A ring of 26 squares around 1/4 of a flux quantum

A B C D E ·
F G H I J ·
K L ○ M N ·
O P Q R S T
U V W X Y Z

A flux f = 1/4 threads the hole ○, and the lettered unit squares are field-free, with Neumann walls. Bound the lowest eigenvalue λ₁ of the continuum magnetic Laplacian.

Bounds, including those on the difference between two levels, are rounded outwards (lower ones down, upper ones up). Gaps and that difference come from the printed bounds.

For an upper bound, let ψ have constant modulus, and let its phase change only across the strips from the hole to the outside: CH, KL, MN and QW of length 2. They add like resistors, to Σ1/length = 2, so λ₁ ≤ (π/2)²/(26×2) ≤ 0.0475.

From below, split ψ into its means on the squares and a remainder, which costs at least π². That gives 1/λ₁ ≤ 1/a + 1/π², where a is the lowest level of the squares' graph Laplacian, with the phase π/2 on PQ and VW. Less 0.0195, that matrix has these Gaussian pivots:

square | neighbours | diagonal | pivot
A | B F | 1.9805 | 1.980
B | A C G | 2.9805 | 2.476
C | B D H | 2.9805 | 2.577
D | C E I | 2.9805 | 2.592
E | D J | 1.9805 | 1.595
F | A G K | 2.9805 | 2.353
G | B F H L | 3.9805 | 2.846
H | C G I | 2.9805 | 1.980
I | D H J M | 3.9805 | 2.735
J | E I N | 2.9805 | 1.713
K | F L O | 2.9805 | 2.397
L | G K P | 2.9805 | 1.795
M | I N R | 2.9805 | 2.447
N | J M S | 2.9805 | 1.688
O | K P U | 2.9805 | 2.388
P | L O Q V | 3.9805 | 2.680
Q | P R W | 2.9805 | 2.607
R | M Q S X | 3.9805 | 3.008
S | N R T Y | 3.9805 | 2.793
T | S Z | 1.9805 | 1.622
U | O V | 1.9805 | 1.424
V | P U W | 2.9805 | 1.453
W | Q V X | 2.9805 | 1.455
X | R W Y | 2.9805 | 1.490
Y | S X Z | 2.9805 | 1.387
Z | T Y | 1.9805 | 0.0016

All 26 are positive, so a > 0.0195 and λ₁ ≥ 0.0194. On Crouzeix–Raviart triangles of diameter h:

h | edges | Liu's bound | linear Ritz | gap/Ritz | time
1 | 169 | 0.0208 | 0.0250 | 17% | 20 ms
1/2 | 650 | 0.0218 | 0.0236 | 7.6% | 40 ms
1/4 | 2548 | 0.02235 | 0.02303 | 3.0% | 70 ms
1/8 | 10088 | 0.02254 | 0.02282 | 1.2% | 0.4 s

Given Liu's bound on a higher level, Lehmann–Goerisch with quartic elements encloses two.

f | graph bound | given | λ₁ | λ₂ | strips' bound
1/16 | 0.00122 | λ₃ ≥ 0.345 | 0.001440 to 0.001441 | 0.2507 to 0.2508 | π²/3328 ≤ 0.00297
1/8 | 0.00492 | λ₃ ≥ 0.363 | 0.005742 to 0.005743 | 0.2305 to 0.2306 | π²/832 ≤ 0.0119
1/4 | 0.0194 | λ₃ ≥ 0.406 | 0.02267 to 0.02269 | 0.1813 to 0.1814 | π²/208 ≤ 0.0475
3/8 | 0.0430 | λ₃ ≥ 0.44 | 0.04982 to 0.04983 | 0.1326 to 0.1327 | 9π²/832 ≤ 0.107
7/16 | 0.0573 | λ₃ ≥ 0.449 | 0.06634 to 0.06635 | 0.1105 to 0.1106 | 49π²/3328 ≤ 0.146
1/2 | 0.0686 | λ₃ ≥ 0.453 | 0.07895 to 0.07897 | 0.09609 to 0.09610 | π²/52 ≤ 0.190

At f = 1/2 they avoid crossing by 0.0171 to 0.0172, and the lower quartic state has these probabilities, in percent and uncertified:

 0.1  0.4  1.5  3.1  4.3    ·
<0.1  0.1  1.4  3.7  5.0    ·
 0.5  0.5    ○  5.3  6.4    ·
 1.7  2.3  4.3  6.3  7.9  9.2
 2.6  3.4  5.0  6.9  8.5  9.6